Exactly solvable pieces for the spin-3/2 Heisenberg model on a four-coordinated hexagonal net, J = (1, 1, 1)

Spins 3/2 sit on an infinite four-coordinated hexagonal net. Its 3D cell has twelve sites (A1 to A12), and A9(0,0,1) is A9 shifted by (0,0,1) cells. Each cell's 24 bonds form three symmetry classes:
class 1, J₁ = 1: A1–A9(0,0,1), A2–A10, A3–A6, A4–A5, A7–A12, A8–A11 (making dimers)
class 2, J₂ = 1: A1–A2, A1–A11(0,0,1), A2–A3, A3–A4, A4–A12, A5–A6, A5–A7, A6–A10, A7–A8, A8–A9, A9–A10(0,0,−1), A11–A12 (making chains)
class 3, J₃ = 1: A1–A5(0,−1,0), A2–A7(1,0,0), A3–A8(1,1,0), A4–A9(0,1,0), A6–A11(1,1,1), A10–A12(1,0,1) (making dimers)
H = Σ J Sᵢ·Sⱼ counts each bond once, with ħ = 1. Bound the ground-state energy per site, e.

Decimal bounds are rounded outwards (lower ones down, upper ones up). Gaps and percentages come from the printed numbers.

Let cₖ be the mean of ⟨S·S⟩ over class k. The classes have 1/2, 1 and 1/2 bonds per site, so e = (1/2)c₁ + c₂ + (1/2)c₃. An operator inequality on a small piece, averaged over its symmetry copies, constrains c₁, c₂ and c₃ in any state. Minimizing e under such constraints gives a lower bound. A piece's sites are numbered as listed, and a sum of spins shares its letter with its quantum number.

Single bonds allow −15/4 ≤ c₁, c₂, c₃ ≤ 9/4, so e ≥ −15/2, with the optimum c = (−15/4, −15/4, −15/4).

Stars.
(a) On the four-arm star {A1, A2, A5(0,−1,0), A9(0,0,1), A11(0,0,1)}, K = S₂+S₃+S₄+S₅ and T = S₁+K give S₁·K = (1/2)T(T+1) − (1/2)K(K+1) − 15/8, with minimum −21/2 at (K, T) = (6, 9/2) (next −9 at (5, 7/2), then −15/2 at (4, 5/2)). Its bonds 1–4 (class 1), 1–2, 1–5 (class 2) and 1–3 (class 3) give c₁ + 2c₂ + c₃ ≥ −21/2, which the last optimum's −15 violates.
By (a), e = (1/2)(c₁ + 2c₂ + c₃) ≥ −21/4, now at c = (−15/4, −9/4, −9/4).

Complete multipartite pieces.
(b) On the square {A1, A10, A2, A9(0,0,1)} (opposite corners first), K = S₁+S₂, L = S₃+S₄ and T = K+L give K·L = (1/2)T(T+1) − (1/2)L(L+1) − (1/2)K(K+1), with minimum −12 at (K, L, T) = (3, 3, 0) (next −11 at (3, 3, 1)). Its bonds 1–4, 2–3 (class 1) and 1–3, 2–4 (class 2) give 2c₁ + 2c₂ ≥ −12, which the last optimum's −12 just meets.
They gain nothing, as c = (−15/4, −9/4, −9/4) still satisfies the one inequality kept for these pieces.

Trial states give upper bounds.
Point the spins in a plane, with A1 at 0°, A2 at 165°, A3 at 0°, A4 at 165°, A5 at 345°, A6 at 180°, A7 at 180°, A8 at 345°, A9 at 180°, A10 at 345°, A11 at 165°, A12 at 0°, and turn them by 120°, 120° and 0° per cell along the three axes. Then c₁ = (9/4)cos 180°, c₂ = (9/4)cos 165° and c₃ = (9/4)cos 135°, so e ≤ −4.0938.
Put A2, A4, A6, A7, A9 and A11 down and A1, A3, A5, A8, A10 and A12 up, reversing with each step along the second axis. Then 6 of 6, 12 of 12 and 4 of 6 bonds are antiparallel, so c = (−9/4, −9/4, −3/4) and e ≤ −15/4 = −3.75.
On each antiparallel bond, with i up and j down, now apply exp(−2iθ SˣᵢSʸⱼ), and write s = sin θ, u = cos θ. These gates commute, and a partner of spin S shortens a site's mean spin by u^(2S). Summing 2S over a site's partners gives m = 12 (A1, A3, A4, A5, A6, A8, A9, A11) and 9 (A2, A7, A10, A12). With g = uᵐ⁻¹, a gated bond's ⟨S·S⟩ is multiplied by gᵢgⱼ + s(gᵢ + gⱼ), and any other's by u^(2S) for each partner that its ends don't share:
  c₁ = −(3/4)u¹⁶ − (3/2)u²² − (3/2)su⁸ − 3su¹¹
  c₂ = −(3/2)u¹⁹ − (3/4)u²² − (3/2)su⁸ − 3su¹¹
  c₃ = (3/4)u¹⁸ − (3/2)u²² − 3su¹¹
At s = 0.1, c ≈ (−2.4630, −2.4629, −0.9417) and e ≤ −4.1652.
Or isolate the squares {A1, A10, A2, A9(0,0,1)}, {A3, A5, A4, A6} and {A7, A11, A8, A12}, repeated in every cell. Rotation-averaged ground states make all other bonds vanish. On {A1, A10, A2, A9(0,0,1)}, the levels are those of (b). So e ≤ (−3 × 12)/12 = −3.

Each row keeps the pieces above it, except in the last column. Gaps run from the exact fractions above to the −4.1652 of the gated state, relative to its magnitude.
pieces added | inequalities kept for these pieces (the strongest for each left side) | e ≥ | gap | e ≥ from these and single bonds
single bonds | 6 | −7.5000 | 80% | −7.5000
stars | 8 | −5.2500 | 26% | −5.2500
complete multipartite pieces | 1 | −5.2500 | 26% | −6.7500
The last column also rests on:
  for complete multipartite pieces, e = (1/2)c₂ + (1/2)c₃ + (1/4)(2c₁ + 2c₂) ≥ −15/8 − 15/8 − 3 = −27/4
Of the inequalities kept in all rows together, seven aren't printed above, as no bound in the table needs them.

So −5.2500 ≤ e ≤ −4.1652. With e ≤ −4.1652, the inequalities above force c₂ ≤ −0.415; c₃ ≤ 1.420.

Varying J₃ alone also uses:
  c₁ + 2c₂ ≥ −33/4, from equal weights on the three-arm star {A1, A2, A9(0,0,1), A11(0,0,1)}
The bound is then a broken line:
J₃ | optimal c | e ≥
0 to 1 | (−15/4, −9/4, −9/4) | −33/8 − (9/8)J₃
1 to 2 | (−9/4, −9/4, −15/4) | −27/8 − (15/8)J₃